Density-matrix conditions for a 2×4 ladder in the Hubbard model

The eight sites have one orbital each, and the 10 bonds are 1–2–3–4, 5–6–7–8, 1–5, 2–6, 3–7 and 4–8. The Hamiltonian is H = −t Σ hᵢⱼ + U Σ nᵢ↑nᵢ↓, where hᵢⱼ = Σσ (c†ᵢσ cⱼσ + h.c.) hops along a bond. Here t = 1 and U = 12, so energies are in units of t.

We bound E₀, the lowest energy of this finite lattice model with four electrons and any spin, by minimizing ⟨H⟩ under conditions that every two-electron density matrix obeys. The dual solutions are verified in interval arithmetic.

Bounds are rounded outwards (lower ones down, upper ones up). Gaps, gains and their percentages come from the printed numbers.

The one-electron levels are ±2.618, ±1.618, ±0.618 and ±0.382, so four free electrons close a shell below a gap of 1.000. The best determinant found, with Sᶻ = 2, gives E₀ ≤ −5.236 and a Lanczos vector of spin 0 over 784 determinants gives E₀ ≤ −6.598, a correlation energy of 1.362.

Averaged over spin rotations and the four permutations of the sites that preserve H, the one- and two-electron density matrices have 316 distinct entries, which fix ⟨H⟩ and are tied by ⟨Σnᵢ⟩ = 4 and ⟨c†c(Σnᵢ − 4)⟩ = 0. Condition D asks for ⟨A†A⟩ ≥ 0 for every combination A of products cc, which gives blocks of 36 singlet and 28 triplet pairs. Alone, it lets all 6 electron pairs take the ground state of two electrons with the one-body terms divided by 3. That energy is at least −1.5370 for a singlet and −1.4121 for a triplet, so E₀ ≥ 6×(−1.5370) = −9.2220. This puts 3.43 electrons in one orbital.

Q does the same for c†c†, and G for c†c less a constant, with 64 charge and 64 spin operators. T1 and T2 ask for ⟨A†A + AA†⟩ ≥ 0 with A made of ccc or of c†cc, in which three-electron terms cancel; T2 has 512 spin-½ and 224 spin-3/2 operators. Symmetry splits the blocks further.

conditions | largest block | seconds | E₀ ≥ | gap/correlation energy
DQ | 12 | 0.1 | −7.568 | 71%
DG | 16 | 0.3 | −6.794 | 14%
DQG | 16 | 0.4 | −6.775 | 13%
DQG + T1 | 42 | 1.1 | −6.739 | 10%
DQG + T2 terms within a bond | 17 | 0.4 | −6.774 | 13%
DQG + T2 terms on any two sites | 44 | 0.6 | −6.749 | 11%
DQG + T1 + T2 | 128 | 5.8 | −6.620 | 1.6%

The optima found violate the missing conditions by these lowest eigenvalues, for A with a unit vector of coefficients over distinct products of spin orbitals.

optimum | Q (singlet, triplet) | G (charge, spin) | T1 (spin ½, 3/2) | T2 (spin ½, 3/2)
D | −0.88, −0.88 | −0.83, −3.4 | −0.94, −0.94 | −3.4, −3.4
DQ | imposed | −0.11, −0.21 | −0.061, −0.048 | −0.23, −0.27
DG | −0.054, ≥ 0 | imposed | −0.064, ≥ 0 | −0.11, −0.031
DQG | imposed | imposed | −0.022, ≥ 0 | −0.062, −0.020
DQG + T1 | imposed | imposed | imposed | −0.043, −0.025

A most violated T2 operator at the DQG optimum has 3%, 57% and 40% of its weight on one, two and three sites. Of the 0.155 that T1 and T2 gain together, T1 alone brings 23% and T2 within bonds 1%. Taking one block out of DQG lowers its unrounded bound by 6.875 for D's singlets, 0.292 for G's spin block, 0.063 for G's charge block, 0.019 for Q's singlets and 0.013 for D's triplets, and by under 0.001 for Q's triplets. Some of the uncertified optimal moments compare with the symmetry-averaged trial state's as follows.

moment | DQ | DQG | all five | trial state
⟨n₁⟩ | 0.496 | 0.496 | 0.500 | 0.503
⟨n₂⟩ | 0.504 | 0.504 | 0.500 | 0.497
⟨n₁↑n₁↓⟩ | 0.001 | 0.003 | 0.004 | 0.004
⟨n₂↑n₂↓⟩ | 0.001 | 0.004 | 0.006 | 0.006
⟨h₁₂⟩ | 0.805 | 0.743 | 0.760 | 0.766
⟨h₁₅⟩ | 0.893 | 0.818 | 0.814 | 0.819
⟨h₂₃⟩ | 0.456 | 0.490 | 0.422 | 0.398
⟨h₂₆⟩ | 0.887 | 0.768 | 0.790 | 0.797
⟨S₁·S₂⟩ | −0.111 | −0.073 | −0.075 | −0.076
⟨S₁·S₅⟩ | −0.132 | −0.085 | −0.103 | −0.107
⟨S₂·S₃⟩ | −0.028 | −0.033 | −0.018 | −0.014
⟨S₂·S₆⟩ | −0.153 | −0.109 | −0.112 | −0.114
natural occupation 1 | 1.904 | 1.765 | 1.729 | 1.713
natural occupation 2 | 1.720 | 1.558 | 1.621 | 1.654
natural occupation 3 | 0.096 | 0.240 | 0.203 | 0.188
natural occupation 4 | 0.096 | 0.182 | 0.168 | 0.163

As U varies, the first three rungs give these lower bounds.

U | best determinant | trial spin | E₀ ≤ | DQ | DG | DQG | last gap/correlation energy
−4 | −10.904 | 0 | −12.001 | −25.732 | −12.092 | −12.092 | 8.3%
1 | −7.9721 | 0 | −8.0385 | −8.129 | −8.0430 | −8.0416 | 4.7%
2 | −7.472 | 0 | −7.713 | −7.949 | −7.731 | −7.726 | 5.4%
4 | −6.497 | 0 | −7.274 | −7.767 | −7.332 | −7.320 | 5.9%
8 | −5.472 | 0 | −6.820 | −7.626 | −6.959 | −6.941 | 9.0%
16 | −5.236 | 0 | −6.468 | −7.536 | −6.703 | −6.685 | 18%